Two-electron density-matrix bounds for CH₃AlH₂, (8e, 9o)

The model geometry is Cs, with these bond lengths in Å: Al–C 1.96; C–H1, C–H3 1.10; C–H2 1.10; Al–H4 1.59; Al–H5 1.59. Angles: H2–C–Al 113°, H1–C–Al 111°, H4–Al–C 120°, H5–Al–C 121°. Dihedrals: H1–C–Al–H4 −59°, H2–C–Al–H4 180°, H5–Al–C–H2 0°. H is the Coulomb Hamiltonian of 8 electrons in the 9 natural orbitals of a ¹A′ CASSCF/cc-pVDZ solution, with 8 inner orbitals (7 a′, 1 a″) kept full. This finite model is defined by its integrals in double precision, and its lower bounds say nothing about the continuum.

Orbitals (Cs labels; main atomic weights; outer means beyond the valence shells):
1 (a′): σ(Al–C, Al–H5); C 2s 21%, H5 1s 18%, C 2p 18%
2 (a′): σ(C–H, Al–H); H5 1s 24%, H1/H3 1s 23%, C 2p 17%
3 (a″): σ(C–H1, C–H3); C 2p 55%, H1/H3 1s 43%
4 (a′): σ(Al–C, Al–H5); C 2p 51%, Al 3p 20%
5 (a′): σ*(Al–C, Al–H5); Al 3s 41%, H5 1s 22%, C 2p 11%
6 (a″): σ*(C–H1, C–H3); H1/H3 1s 54%, C 2p 42%
7 (a′): σ*(C–H1, C–H3); H1/H3 1s 50%, C 2p 24%
8 (a′): σ*(Al–C, Al–H5); Al 3p 50%, H5 1s 16%, non-valence 20%
9 (a″): outer

The determinant Φ with occupations |222200000⟩ lies at −282.6790 hartree. E is H's lowest singlet eigenvalue, in millihartree (mEh) from there, and −E will be called the correlation energy. How closely does each positivity condition bound E, and what does it forbid?

Energy bounds are rounded outwards (lower ones down, upper ones up). The gaps and percentages that follow come from the printed numbers, and are rounded down where marked ≥.

⟨H⟩ is linear in the one- and two-electron density matrices (the moments), so its minimum under conditions that every state obeys is a lower bound, here certified in interval arithmetic. The minimizing moments are called the optimum. With annihilators a, occupations n = a†a and their total N, ⟨B†B⟩ ≥ 0 for any linear combination B of monomials aa (D), a†a† (Q) or a†a (G). For aaa (T1) or a†aa (T2), the three-electron terms cancel in ⟨B†B + BB†⟩ ≥ 0. The moments are spin-invariant, and obey the sum rules ⟨X(N − 8)⟩ = ⟨XS_z⟩ = 0 for X = 1 or a†a. So the 8 electrons form 10 singlet and 18 triplet pairs, and the 10 holes 15 and 30. The 918 distinct moments fill blocks of these sizes.
operators | A′ | A″
D, Q, spin 0 | 27 | 18
D, Q, spin 1 | 18 | 18
G, spin 0 | 45 | 36
G, spin 1 | 45 | 36
T1, spin 1/2 | 124 | 116
T1, spin 3/2 | 38 | 46
T2, spin 1/2 | 378 | 351
T2, spin 3/2 | 162 | 162

H couples Φ by V = 96 mEh to a function with occupations |122110010⟩ that lies Δ = 1910 above it, so those two alone reach about Δ/2 − √(V² + Δ²/4) = −4.8. Full CI (2,688 ¹A′ functions) gives a state Ψ with the leading weights |222200000⟩ 0.955, |122110010⟩ 0.0042, |220202000⟩ 0.0041, |211201100⟩ 0.0032, |222020000⟩ 0.0028, |221101100⟩ 0.0019 and occupations 1.982, 1.980, 1.974, 1.973, 0.027, 0.021, 0.021, 0.015, 0.008. Ψ proves E ≤ −78.7986 and is numerically exact, so a lower bound's gap to that is its own slack. Among cheaper upper bounds, CISD (123 functions) gives −75.8, CISDT (545 functions) gives −76.1 and CISDTQ (1,401 functions) gives −78.749.

In the ladder, Pauli caps each spin orbital at one electron. An eigenvalue is the least value of a condition's mean square over B with coefficients of norm 1, and the last column has those below −10⁻⁵ of the next two conditions, at each optimum.
conditions | E ≥ | gap | gap over −E | seconds | eigenvalues
D | −4165 | 4086.2014 | 5186% | 0.4 | Q −3.0, G −12
D+Pauli | −2581 | 2502.2014 | 3175% | 0.3 | Q −1.0, G −5.1
DQ | −401 | 322.2014 | 409% | 0.3 | G −1.5, T1 −0.34
DG | −91.05 | 12.2514 | 16% | 0.5 | Q −0.019, T1 −0.018
DQG | −88.25 | 9.4514 | 12% | 0.5 | T1 −0.0058, T2 −0.0078
DQG+T1 | −81.56 | 2.7614 | 3.5% | 1.4 | T2 −0.0038
DQG+T2 | −78.9639 | 0.1653 | 0.21% | 11 | –
DQG+T1+T2 | −78.9639 | 0.1653 | 0.21% | 12 | –

D alone lets orbital 2 [σ(C–H, Al–H)] hold 3.60 electrons, and Pauli closes 39% of the D gap.

The D+Pauli optimum violates Q, for example on orbitals 1 [σ(Al–C, Al–H5)] and 2 [σ(C–H, Al–H)]. Take B₁ = a†₂↑a†₂↓ and B₂ = a†₁↑a†₁↓.
rounded mean of | Ψ | D+Pauli
B₁†B₁ = (1−n₂↑)(1−n₂↓) = 1 − n₂↑ − n₂↓ + n₂↑n₂↓ | 0.003 | 0.440
B₂†B₂ = (1−n₁↑)(1−n₁↓) = 1 − n₁↑ − n₁↓ + n₁↑n₁↓ | 0.003 | 0.277
B₁†B₂ = a₂↓a₂↑a†₁↑a†₁↓ = a†₁↑a†₁↓a₂↓a₂↑ | 0.002 | −0.967
In the last column the cross term's size exceeds the Cauchy–Schwarz limit √(0.440×0.277) = 0.349. For B = B₁ + B₂, ⟨B†B⟩ = 0.440 + 0.277 − 2×0.967 = −1.217, against 0.010 in Ψ. In all, Q closes 87% of the D+Pauli gap. Imposing this 2×2 block alone gives E ≥ −2563, or 0.8% of the gain from Q. All of Q on these 2 orbitals gives E ≥ −2442, or 6.4% of that gain.

The DQ optimum violates G, for example on orbitals 1 [σ(Al–C, Al–H5)], 5 [σ*(Al–C, Al–H5)] and 7 [σ*(C–H1, C–H3)]. Take B₁ = a†₁↑a₇↓ and B₂ = a†₅↑a₇↓.
rounded mean of | Ψ | DQ
B₁†B₁ = (1−n₁↑)n₇↓ = n₇↓ − n₁↑n₇↓ | 0.001 | 0.015
B₂†B₂ = (1−n₅↑)n₇↓ = n₇↓ − n₅↑n₇↓ | 0.010 | −0.036
B₁†B₂ = −n₇↓a†₅↑a₁↑ | 0.000 | −0.144
The last column's −0.036 for B₂ is already impossible, and the cross term makes it worse. For B = B₁ + B₂, ⟨B†B⟩ = 0.015 − 0.036 − 2×0.144 = −0.309, against 0.011 in Ψ. In all, G closes 97% of the DQ gap. Imposing this 2×2 block alone gains next to nothing. All of G on these 3 orbitals gains next to nothing.

The DG optimum violates Q, for example on orbitals 3 [σ(C–H1, C–H3)], 6 [σ*(C–H1, C–H3)] and 9 [outer]. Take B₁ = a†₉↑a†₉↓, B₂ = a†₆↑a†₆↓ and B₃ = a†₃↑a†₃↓.
rounded mean of | Ψ | DG
B₁†B₁ = (1−n₉↑)(1−n₉↓) = 1 − n₉↑ − n₉↓ + n₉↑n₉↓ | 0.9944 | 0.9918
B₂†B₂ = (1−n₆↑)(1−n₆↓) = 1 − n₆↑ − n₆↓ + n₆↑n₆↓ | 0.9844 | 0.9845
B₃†B₃ = (1−n₃↑)(1−n₃↓) = 1 − n₃↑ − n₃↓ + n₃↑n₃↓ | 0.0069 | 0.0062
B₁†B₂ = a₉↓a₉↑a†₆↑a†₆↓ = a†₆↑a†₆↓a₉↓a₉↑ | 0.0032 | 0.0056
B₁†B₃ = a₉↓a₉↑a†₃↑a†₃↓ = a†₃↑a†₃↓a₉↓a₉↑ | −0.0348 | −0.0563
B₂†B₃ = a₆↓a₆↑a†₃↑a†₃↓ = a†₃↑a†₃↓a₆↓a₆↑ | −0.0649 | −0.0723
For B = B₁ + B₂ + 12B₃, the last column gives ⟨B†B⟩ = 0.9918 + 0.9845 + 144×0.0062 + 2×0.0056 − 24×0.0563 − 24×0.0723 = −0.2061, against 0.5860 in Ψ. In all, Q closes 23% of the DG gap. Imposing this 3×3 block alone gives E ≥ −91.00, or 1.8% of the gain from Q. All of Q on these 3 orbitals gives E ≥ −90.99, or 2.1% of that gain.

The DQG optimum violates T1, for example on orbitals 1 [σ(Al–C, Al–H5)], 2 [σ(C–H, Al–H)] and 5, 8 [σ*(Al–C, Al–H5)]. Take B₁ = a₈↑a₅↑a₂↓ and B₂ = a₈↑a₅↑a₁↓ (braces are anticommutators).
rounded mean of | Ψ | DQG
{B₁†, B₁} = n₂↓n₅↑n₈↑ + (1−n₂↓)(1−n₅↑)(1−n₈↑) = 1 − n₂↓ − n₅↑ − n₈↑ + n₂↓n₅↑ + n₂↓n₈↑ + n₅↑n₈↑ | 0.0052 | 0.0032
{B₂†, B₂} = n₁↓n₅↑n₈↑ + (1−n₁↓)(1−n₅↑)(1−n₈↑) | 0.0031 | 0.0013
{B₁†, B₂} = [n₅↑n₈↑ − (1−n₅↑)(1−n₈↑)]a†₂↓a₁↓ = −(1 − n₅↑ − n₈↑)a†₂↓a₁↓ | −0.0030 | −0.0028
In the last column the cross term's size exceeds the Cauchy–Schwarz limit √(0.0032×0.0013) = 0.0020. For B = B₁ + B₂, ⟨B†B + BB†⟩ = 0.0032 + 0.0013 − 2×0.0028 = −0.0011, against 0.0023 in Ψ. In all, T1 closes 71% of the DQG gap. Imposing this 2×2 block alone gains next to nothing. All of T1 on these 4 orbitals gives E ≥ −88.22, or 0.4% of the gain from T1.

The DQG optimum violates T2, for example on orbitals 3 [σ(C–H1, C–H3)], 5 [σ*(Al–C, Al–H5)], 6, 7 [σ*(C–H1, C–H3)] and 9 [outer]. Take B₁ = a†₆↓a₇↑a₃↑, B₂ = a†₅↓a₉↑a₃↑ and B₃ = a†₇↓a₆↑a₃↑.
rounded mean of | Ψ | DQG
{B₁†, B₁} = n₃↑(1−n₆↓)n₇↑ + (1−n₃↑)n₆↓(1−n₇↑) = n₆↓ − n₃↑n₆↓ + n₃↑n₇↑ − n₆↓n₇↑ | 0.0097 | 0.0107
{B₂†, B₂} = n₃↑(1−n₅↓)n₉↑ + (1−n₃↑)n₅↓(1−n₉↑) | 0.0022 | 0.0012
{B₃†, B₃} = n₃↑n₆↑(1−n₇↓) + (1−n₃↑)(1−n₆↑)n₇↓ | 0.0028 | 0.0009
{B₁†, B₂} = −[n₃↑ + (1−n₃↑)]a†₅↓a†₇↑a₉↑a₆↓ = −a†₅↓a†₇↑a₉↑a₆↓ | 0.0002 | 0.0001
{B₁†, B₃} = −[n₃↑ + (1−n₃↑)]a†₇↑a†₇↓a₆↓a₆↑ = −a†₇↑a†₇↓a₆↓a₆↑ | −0.0038 | −0.0035
{B₂†, B₃} = −[n₃↑ + (1−n₃↑)]a†₇↓a†₉↑a₆↑a₅↓ = −a†₇↓a†₉↑a₆↑a₅↓ | 0.0002 | 0.0012
For B = B₁ − B₂ + 2B₃, the last column gives ⟨B†B + BB†⟩ = 0.0107 + 0.0012 + 4×0.0009 − 2×0.0001 − 4×0.0035 − 4×0.0012 = −0.0035, against 0.0067 in Ψ. In all, T2 closes 98% of the DQG gap. Imposing this 3×3 block alone gives E ≥ −88.23, or 0.2% of the gain from T2. All of T2 on these 5 orbitals gives E ≥ −87.81, or 4.7% of that gain.

The DQG+T1 optimum violates T2, for example on orbitals 3 [σ(C–H1, C–H3)], 4 [σ(Al–C, Al–H5)], 6, 7 [σ*(C–H1, C–H3)] and 9 [outer]. Take B₁ = a†₃↓a₉↑a₆↑, B₂ = a†₄↓a₉↑a₇↑, B₃ = a†₆↓a₉↑a₃↑ and B₄ = a†₉↓a₉↑a₃↑.
rounded mean of | Ψ | DQG+T1
{B₁†, B₁} = (1−n₃↓)n₆↑n₉↑ + n₃↓(1−n₆↑)(1−n₉↑) = n₃↓ − n₃↓n₆↑ − n₃↓n₉↑ + n₆↑n₉↑ | 0.979911 | 0.980820
{B₂†, B₂} = (1−n₄↓)n₇↑n₉↑ + n₄↓(1−n₇↑)(1−n₉↑) | 0.975889 | 0.977582
{B₃†, B₃} = n₃↑(1−n₆↓)n₉↑ + (1−n₃↑)n₆↓(1−n₉↑) | 0.006805 | 0.007038
{B₄†, B₄} = n₃↑n₉↑(1−n₉↓) + (1−n₃↑)(1−n₉↑)n₉↓ | 0.000607 | 0.000198
{B₁†, B₂} = −[n₉↑ + (1−n₉↑)]a†₄↓a†₆↑a₇↑a₃↓ = −a†₄↓a†₆↑a₇↑a₃↓ | −0.002401 | −0.002390
{B₁†, B₃} = −[n₉↑ + (1−n₉↑)]a†₆↑a†₆↓a₃↓a₃↑ = −a†₆↑a†₆↓a₃↓a₃↑ | 0.064871 | 0.066985
{B₁†, B₄} = −[n₉↑ + (1−n₉↑)]a†₆↑a†₉↓a₃↓a₃↑ = −a†₆↑a†₉↓a₃↓a₃↑ | −0.003871 | −0.003405
{B₂†, B₃} = [n₉↑ + (1−n₉↑)]a†₆↓a†₇↑a₄↓a₃↑ = a†₆↓a†₇↑a₄↓a₃↑ | −0.019911 | −0.020812
{B₂†, B₄} = −[n₉↑ + (1−n₉↑)]a†₇↑a†₉↓a₄↓a₃↑ = −a†₇↑a†₉↓a₄↓a₃↑ | 0.008684 | 0.010012
{B₃†, B₄} = −[n₃↑n₉↑ − (1−n₃↑)(1−n₉↑)]a†₉↓a₆↓ = (1 − n₃↑ − n₉↑)a†₉↓a₆↓ | −0.000001 | 0.000087
For B = B₁ − B₂ − 13B₃ + 49B₄, the last column gives ⟨B†B + BB†⟩ = 0.980820 + 0.977582 + 169×0.007038 + 2401×0.000198 + 2×0.002390 − 26×0.066985 − 98×0.003405 − 26×0.020812 − 98×0.010012 − 1274×0.000087 = −0.080424, against 1.134606 in Ψ. In all, T2 closes 94% of the DQG+T1 gap. Imposing this 4×4 block alone gains next to nothing. All of T2 on these 5 orbitals gives E ≥ −81.53, or 1.2% of the gain from T2.

The optima's moments, here and above, are uncertified. In this selection, n with no arrow counts both spins, and S is an orbital's spin.
rounded mean of | Ψ | DQG+T1+T2 | DQG+T1 | DQG | DQ
n₁ | 1.982 | 1.982 | 1.981 | 1.979 | 1.475
n₂ | 1.980 | 1.980 | 1.979 | 1.977 | 1.481
n₃ | 1.974 | 1.974 | 1.972 | 1.971 | 1.602
n₄ | 1.973 | 1.973 | 1.971 | 1.966 | 1.455
n₅ | 0.027 | 0.027 | 0.030 | 0.030 | 0.573
n₆ | 0.021 | 0.021 | 0.022 | 0.024 | 0.397
n₇ | 0.021 | 0.021 | 0.021 | 0.024 | 0.384
n₈ | 0.015 | 0.015 | 0.015 | 0.017 | 0.439
n₉ | 0.008 | 0.008 | 0.009 | 0.013 | 0.195
a†₆↑a†₆↓a₃↓a₃↑ | −0.065 | −0.065 | −0.067 | −0.068 | −0.168
a†₅↑a†₅↓a₄↓a₄↑ | −0.053 | −0.053 | −0.055 | −0.064 | −0.072
a†₅↑a†₅↓a₁↓a₁↑ | −0.040 | −0.040 | −0.045 | −0.046 | 0.014
S₅·S₈ | −0.006 | −0.006 | −0.005 | −0.005 | 0.038
S₆·S₇ | −0.005 | −0.005 | −0.005 | −0.005 | −0.021

So −78.9639 ≤ E ≤ −78.7986. CISD provably holds at least 75.8/88.25 ≥ 85.8% of the correlation energy by DQG, and 75.8/78.9639 ≥ 95.9% by DQG+T1+T2.